Two-sided Dirac bounds for a muon bound to a uniformly charged Sn nucleus

In the continuum in three dimensions (ħ = c = 1, unit mass), the radial Dirac equations are G′ + κG/r = (1 + E − V)F and F′ − κF/r = (1 − E + V)G, with V = −0.365(3 − r²/10.24)/6.4 for r < 3.2 and −0.365/r beyond. This models a fixed nucleus with Z = 50, with rounded parameters and no other forces, and mc² is taken as 105.7 MeV. Bound the lowest level above −1 for κ = −3 (3d5/2), κ = 2 (3d3/2) and κ = −4 (4f7/2). Errors are relative to the binding energy 1 − E.

Bounds are rounded outwards (lower ones down, upper ones up). Errors come from the printed numbers; those marked "under" are worst cases, rounded up.

Eliminating F shows that Q = ∫[(G′ + κG/r)²/(1 + E − V) + (1 − E + V)G²] dr vanishes on an eigenfunction. Its denominator is positive for E > −1, as V ≤ 0. Completing the square with any guess y(r) for −F/G gives Q ≥ ∫(1 + y²)(L − E)G² dr, where L = V + (1 − y² + y′ − 2κy/r)/(1 + y²). So E ≥ inf L. Since Q falls as E rises, any G with Q < 0 at a trial energy under 1 puts a level below it (Talman's minimax). Averages are taken in G². From a simple start, and with coefficients from convex optimization, each step adds the term that does best and can be rounded and proved in interval arithmetic, with near ties going to the shorter formula. A few of the others, picked by rank, are compared with it, using unrounded and uncertified optima. The tables give L at a few radii, the lower bound's error, and the time to round and prove it. Errors are measured from the middle of a validated node count's interval.

Take κ = −3 (3d5/2). As V ≥ −0.365/r, E ≥ √(1 − (0.365/3)²) ≥ 0.99257101 (0.0020%).
1. With y = 0.0610602, y′ + 6y/r = 0.3663612/r and L ≥ 0.992571, tightest at r = ∞.
A node count gives 0.9925711569 < E < 0.9925711570.
step | L(9) | L(18) | L(27) | L(40) | L(60) | error | time
1 | 0.99257104 | 0.99257102 | 0.99257101 | 0.99257101 | 0.99257101 | 0.0021% | 20 ms
G = r³ e^(−0.12r) has ⟨V⟩ ≈ −0.014599881 and ⟨0.12²/(1.9925745 − V)⟩ ≈ 0.007174340, whose sum is below −0.0074255, so E ≤ 0.9925745 (0.045%). G = r^2.99 e^(−0.122r) has ⟨V⟩ ≈ −0.01489283742 and ⟨(0.01/r + 0.122)²/(1.9925712 − V)⟩ ≈ 0.00746403149, whose sum is below −0.0074288, so E ≤ 0.9925712 (0.00058%). The Schrödinger equation gives about 0.9925987, rest mass included, which these bounds exclude even without the node count.

Take κ = 2 (3d3/2).
1. With y = −2.31/r + 0.056, y′ − 4y/r = 11.55/r² − 0.224/r and L ≥ 0.99225, tightest at r ≈ 24.
2. Adding r/(25 + r²) removes 98% of the error. That gain would be 99% as large with 1/(1 + r). With y = −2.305/r + 0.0608 − 0.17r/(25 + r²), y′ − 4y/r = 11.525/r² − 0.2432/r + 0.85(15 + r²)/(25 + r²)² and L ≥ 0.9925102, tightest at r ≈ 11 and 28.
3. Adding r/(1 + r) removes 62% of the error. That gain would be 88% as large with e^(−0.1r). With y = −1.97/r − 0.4136 − 0.055r/(25 + r²) + 0.474848r/(1 + r), y′ − 4y/r = 9.85/r² + 1.6544/r + 0.275(15 + r²)/(25 + r²)² − 0.474848(3 + 4r)/(1 + r)² and L ≥ 0.9925134, tightest at r ≈ 15 and 35.
A node count gives 0.9925153580 < E < 0.9925153581.
step | L(9) | L(17) | L(27) | L(39) | L(60) | error | time
1 | 0.99518 | 0.99247 | 0.99228 | 0.99247 | 0.99278 | 3.5% | 0.1 s
2 | 0.9925271 | 0.9925152 | 0.9925103 | 0.9925152 | 0.9925332 | 0.069% | 0.2 s
3 | 0.9925453 | 0.9925137 | 0.9925137 | 0.9925135 | 0.9925146 | 0.026% | 0.5 s
G = r³ e^(−0.12r) has ⟨V⟩ ≈ −0.014599881 and ⟨(5/r − 0.12)²/(1.9925234 − V)⟩ ≈ 0.007123232, whose sum is below −0.0074766, so E ≤ 0.9925234 (0.11%). G = r^2.95 e^(−0.122r) has ⟨V⟩ ≈ −0.01509474439 and ⟨(4.95/r − 0.122)²/(1.9925154 − V)⟩ ≈ 0.00761013443, whose sum is below −0.0074846, so E ≤ 0.9925154 (0.00056%).

Take κ = −4 (4f7/2). As V ≥ −0.365/r, E ≥ √(1 − (0.365/4)²) ≥ 0.995828016024 (under 2×10⁻⁶%).
1. With y = 0.0457204 − 0.00000003r/(2 + r), y′ + 8y/r = 0.3657632/r − 0.00000006(9 + 4r)/(2 + r)² and L ≥ 0.99582801592, tightest at r ≈ 27.
A node count gives 0.9958280160 < E < 0.9958280161.
step | L(20) | L(33) | L(47) | L(66) | L(100) | error | time
1 | 0.99582801599 | 0.99582801594 | 0.99582801601 | 0.99582801610 | 0.99582801620 | under 5×10⁻⁶% | 0.1 s
G = r⁴ e^(−0.092r) has ⟨V⟩ ≈ −0.00839499994 and ⟨0.092²/(1.9958281 − V)⟩ ≈ 0.00422309331, whose sum is below −0.0041719, so E ≤ 0.9958281 (0.0020%). G = r^3.98 e^(−0.0912r) has ⟨V⟩ ≈ −0.008363819033 and ⟨(0.02/r + 0.0912)²/(1.99582802 − V)⟩ ≈ 0.004191835857, whose sum is below −0.00417198, so E ≤ 0.99582802 (0.000095%).

Without the node counts, the best bounds above put E(2) − E(−3) between −0.00611 and −0.00587 MeV, which fixes the sign of this spin–orbit splitting, and E(−4) − E(2) between 0.35014 and 0.35036 MeV.